An exciton in one subband of a thick well in a magnetic field

The attraction v is the mean of 1/√(r² + z²) over a Gaussian separation z with standard deviation w = 2. In excitonic units the relative motion in the continuum plane has H = −½∇² + V, with V = −v + 0.125r² for equal masses and zero pseudomomentum in a field B = 1. Enclose E, the second level with angular momentum m = 2.

Bounds are rounded outwards (lower ones down, upper ones up), and coefficients so as to lower each tangent and raise the parabola. Gaps and percentages come from the printed numbers.

On radial functions, with measure r dr, H = −½(d²/dr² + (1/r)d/dr) + 2/r² + V. Near 0, v ≈ 0.3989 ln(4.239/r), and far out v ≈ 1/r − 2/r³. Since V ≥ −1/r, the Coulomb level with one node, n = 7/2, gives E ≥ −1²/(2·3.5²) = −2/49. V is convex in 1/r, so it lies above its tangent at r = 2.6, 2.461 − 5.048/r. Hence E ≥ 2.461 − 5.048²/(2·3.5²) ≥ 1.42. V is concave in r², so it lies below the parabola −0.387 + 0.136r² that touches at r = 3.2. Its frequency is ω = √0.272, so E ≤ −0.387 + 5ω ≤ 2.221.

Some values, each from the unrounded v:
r | r·v | V | tangent | parabola
0.09 | 0.138 | −1.54 | −53.6 | −0.386
0.3 | 0.319 | −1.05 | −14.4 | −0.375
0.7 | 0.519 | −0.680 | −4.75 | −0.320
1 | 0.614 | −0.489 | −2.59 | −0.251
2 | 0.790 | 0.105 | −0.0630 | 0.157
3 | 0.870 | 0.835 | 0.778 | 0.837
4 | 0.913 | 1.77 | 1.20 | 1.79
7 | 0.965 | 5.99 | 1.74 | 6.28
10 | 0.982 | 12.4 | 1.96 | 13.2

Temple's E ≥ ⟨H⟩ − variance/(ρ − ⟨H⟩) needs a floor ρ under all but two levels of m = 2. The tangent at r = 2.9, with n = 9/2, gives 3.093 − 6.787²/(2·4.5²) ≥ 1.955, which is below E. Counting nodes in a staircase below V gives ρ = 3.14.

Lehmann's and Ritz's bounds from r² (1 + αr)exp(−αr), with a geometric sequence of α chosen afresh in each row. The moments (uncertified) are Ritz's, and the variance is that of the mixture with the highest Temple bound. Gaps are relative to the last ⟨v⟩.
functions | first α | ratio | ⟨r⟩ | ⟨v⟩ | variance | lower | upper | gap/⟨v⟩ | seconds, given the α
2 | 1.4 | 1.3 | 3.22 | 0.333 | 0.66 | 1.50 | 2.43 | 2.7 | 0.01
3 | 1.7 | 1.2 | 3.10 | 0.331 | 0.23 | 2.00 | 2.27 | 0.79 | 0.01
4 | 2 | 1.2 | 2.87 | 0.345 | 0.11 | 2.093 | 2.193 | 0.29 | 0.02
6 | 2 | 1.2 | 2.88 | 0.343 | 0.064 | 2.127 | 2.186 | 0.17 | 0.02
9 | 1 | 1.2 | 2.87 | 0.341 | 0.016 | 2.1572 | 2.1642 | 0.021 | 0.03
13 | 1 | 1.2 | 2.86 | 0.341 | 0.0011 | 2.16216 | 2.16271 | 0.0016 | 0.04
18 | 0.7 | 1.2 | 2.86 | 0.341 | 1.4e-4 | 2.162570 | 2.162667 | 2.8e-4 | 0.05

So 2.162570 ≤ E ≤ 2.162667. Half of the variance comes from r < 4.7 with two functions, and from r < 3.7 with 18. Relative to ⟨v⟩, the earlier lower bounds fall short of the best upper one by 646% (Coulomb) and 218% (tangent).

Varying w:
w | tangent | parabola | lower | upper
0.7 | 1.374 | 2.188 | 2.08847 | 2.08887
1.4 | 1.394 | 2.205 | 2.13142 | 2.13191
2 | 1.42 | 2.221 | 2.16257 | 2.16267
2.8 | 1.451 | 2.242 | 2.19540 | 2.19602
5.6 | 1.522 | 2.296 | 2.26990 | 2.27068